Local energies for a lattice exciton on a graph of five sites and five bonds

The bonds ⟨ij⟩ are 1–2, 2–3, 2–4, 3–4, 4–5. An electron hops with amplitude −t and a hole with −t′. They have energy U on the same site and V on bonded sites. Enclose the lowest eigenvalue E₀ for
  (a) t = 1 on 2–4 and 2 elsewhere; t′ = 4 on 2–4, 2 on 1–2, 4–5 and 3 elsewhere; U = −2; V = −1
  (b) t = 1; t′ = 4; U = −2; V = −2

Bounds are rounded outwards (lower ones down, upper ones up). Percentages come from the rounded numbers as printed.

(a) Let ψ depend on the particles' sites, in the order named. No off-diagonal element is positive, so by Perron–Frobenius some ground state is nonnegative and has every symmetry. Up to the site permutation (1 5)(2 4), the amplitudes (with their weights) are ψ₁ on [1,1] (2), ψ₂ on [1,2] (2), ψ₃ on [1,3] (2), ψ₄ on [1,4] (2), ψ₅ on [1,5] (2), ψ₆ on [2,1] (2), ψ₇ on [2,2] (2), ψ₈ on [2,3] (2), ψ₉ on [2,4] (2), ψ₁₀ on [2,5] (2), ψ₁₁ on [3,1] (2), ψ₁₂ on [3,2] (2), ψ₁₃ on [3,3] (1). The weight w counts the configurations that share an amplitude. H is symmetric for the squared norm Σ wψ², and ⟨H⟩ = Σ wψ(Hψ)/Σ wψ². On the amplitudes, H acts as
  (Hψ)₁ = −2ψ₁ − 2ψ₂ − 2ψ₆
  (Hψ)₂ = −2ψ₁ − ψ₂ − 3ψ₃ − 4ψ₄ − 2ψ₇
  (Hψ)₃ = −3ψ₂ − 3ψ₄ − 2ψ₈
  (Hψ)₄ = −4ψ₂ − 3ψ₃ − 2ψ₅ − 2ψ₉
  (Hψ)₅ = −2ψ₄ − 2ψ₁₀
  (Hψ)₆ = −2ψ₁ − ψ₆ − 2ψ₇ − ψ₁₀ − 2ψ₁₁
  (Hψ)₇ = −2ψ₂ − 2ψ₆ − 2ψ₇ − 3ψ₈ − 5ψ₉ − 2ψ₁₂
  (Hψ)₈ = −2ψ₃ − 3ψ₇ − 2ψ₈ − 3ψ₉ − 2ψ₁₃
  (Hψ)₉ = −2ψ₄ − 5ψ₇ − 3ψ₈ − ψ₉ − 2ψ₁₀ − 2ψ₁₂
  (Hψ)₁₀ = −2ψ₅ − ψ₆ − 2ψ₉ − 2ψ₁₁
  (Hψ)₁₁ = −2ψ₆ − 2ψ₁₀ − 2ψ₁₂
  (Hψ)₁₂ = −2ψ₇ − 2ψ₉ − 2ψ₁₁ − 5ψ₁₂ − 3ψ₁₃
  (Hψ)₁₃ = −4ψ₈ − 6ψ₁₂ − 2ψ₁₃
The row sums are −6, −12, −8, −11, −4, −8, −16, −12, −15, −7, −6, −14, −12, so E₀ ≥ −16 (Gershgorin).

For any positive ψ, the lowest level is a weighted average of the entry-by-entry ratios Hψ/ψ, as the overlap of ψ with that nonnegative ground state shows. So the least ratio is a lower bound (Barta), while ⟨H⟩ is an upper bound. ψ = (1, 3, 3, 3, 1, 2, 6, 5, 6, 2, 2, 6, 6) gives Hψ = (−12, −38, −28, −35, −10, −22, −79, −64, −73, −20, −20, −76, −68), with ratios of about −12, −12.67, −9.33, −11.67, −10, −11, −13.17, −12.8, −12.17, −10, −10, −12.67, −11.33. The least gives E₀ ≥ −79/6 ≥ −13.1667, and ⟨H⟩ = (−24 − 228 − 168 − 210 − 20 − 88 − 948 − 640 − 876 − 80 − 80 − 912 − 408)/(2 + 18 + 18 + 18 + 2 + 8 + 72 + 50 + 72 + 8 + 8 + 72 + 36) = −2341/192 ≤ −12.1927.

ψ = (3, 7, 5, 6, 2, 4, 14, 11, 13, 4, 4, 13, 12) gives Hψ = (−28, −80, −61, −73, −20, −50, −174, −137, −162, −42, −42, −163, −146), with ratios of about −9.33, −11.43, −12.2, −12.17, −10, −12.5, −12.43, −12.45, −12.46, −10.5, −10.5, −12.54, −12.17. The least gives E₀ ≥ −163/13 ≥ −12.5385, and ⟨H⟩ = (−168 − 1120 − 610 − 876 − 80 − 400 − 4872 − 3014 − 4212 − 336 − 336 − 4238 − 1752)/(18 + 98 + 50 + 72 + 8 + 32 + 392 + 242 + 338 + 32 + 32 + 338 + 144) ≤ −12.2572.

Hence −12.5385 ≤ E₀ ≤ −12.2572, a gap of 2.7% of the trial energy's depth below the best unsymmetrized configuration (at −2). Numerically (uncertified) E₀ ≈ −12.2927, so the lower bound has 87% of the slack.

(b) Now
  (Hψ)₁ = −2ψ₁ − 4ψ₂ − ψ₆
  (Hψ)₂ = −4ψ₁ − 2ψ₂ − 4ψ₃ − 4ψ₄ − ψ₇
  (Hψ)₃ = −4ψ₂ − 4ψ₄ − ψ₈
  (Hψ)₄ = −4ψ₂ − 4ψ₃ − 4ψ₅ − ψ₉
  (Hψ)₅ = −4ψ₄ − ψ₁₀
  (Hψ)₆ = −ψ₁ − 2ψ₆ − 4ψ₇ − ψ₁₀ − ψ₁₁
  (Hψ)₇ = −ψ₂ − 4ψ₆ − 2ψ₇ − 4ψ₈ − 5ψ₉ − ψ₁₂
  (Hψ)₈ = −ψ₃ − 4ψ₇ − 3ψ₈ − 4ψ₉ − ψ₁₃
  (Hψ)₉ = −ψ₄ − 5ψ₇ − 4ψ₈ − 2ψ₉ − 4ψ₁₀ − ψ₁₂
  (Hψ)₁₀ = −ψ₅ − ψ₆ − 4ψ₉ − ψ₁₁
  (Hψ)₁₁ = −ψ₆ − ψ₁₀ − 4ψ₁₂
  (Hψ)₁₂ = −ψ₇ − ψ₉ − 4ψ₁₁ − 6ψ₁₂ − 4ψ₁₃
  (Hψ)₁₃ = −2ψ₈ − 8ψ₁₂ − 2ψ₁₃
The row sums are −7, −15, −9, −13, −5, −9, −17, −13, −17, −7, −6, −16, −12, so E₀ ≥ −17.

ψ = (2, 4, 3, 3, 2, 3, 6, 5, 6, 3, 2, 5, 5) gives Hψ = (−23, −46, −33, −42, −15, −37, −83, −71, −82, −31, −26, −70, −60), with ratios of about −11.5, −11.5, −11, −14, −7.5, −12.33, −13.83, −14.2, −13.67, −10.33, −13, −14, −12. The least gives E₀ ≥ −71/5 = −14.2, and ⟨H⟩ = (−92 − 368 − 198 − 252 − 60 − 222 − 996 − 710 − 984 − 186 − 104 − 700 − 300)/(8 + 32 + 18 + 18 + 8 + 18 + 72 + 50 + 72 + 18 + 8 + 50 + 25) = −5172/397 ≤ −13.0277.

ψ = (4, 8, 6, 7, 3, 9, 20, 17, 19, 7, 6, 16, 14) gives Hψ = (−49, −104, −77, −87, −35, −115, −263, −227, −257, −94, −80, −215, −190), with ratios of about −12.25, −13, −12.83, −12.43, −11.67, −12.78, −13.15, −13.35, −13.53, −13.43, −13.33, −13.44, −13.57. The least gives E₀ ≥ −95/7 ≥ −13.5715, and ⟨H⟩ = (−392 − 1664 − 924 − 1218 − 210 − 2070 − 10520 − 7718 − 9766 − 1316 − 960 − 6880 − 2660)/(32 + 128 + 72 + 98 + 18 + 162 + 800 + 578 + 722 + 98 + 72 + 512 + 196) ≤ −13.2735.

Hence −13.5715 ≤ E₀ ≤ −13.2735, a gap of 2.6% of the trial energy's depth below the best unsymmetrized configuration (at −2). Numerically E₀ ≈ −13.2923, so the lower bound has 94% of the slack.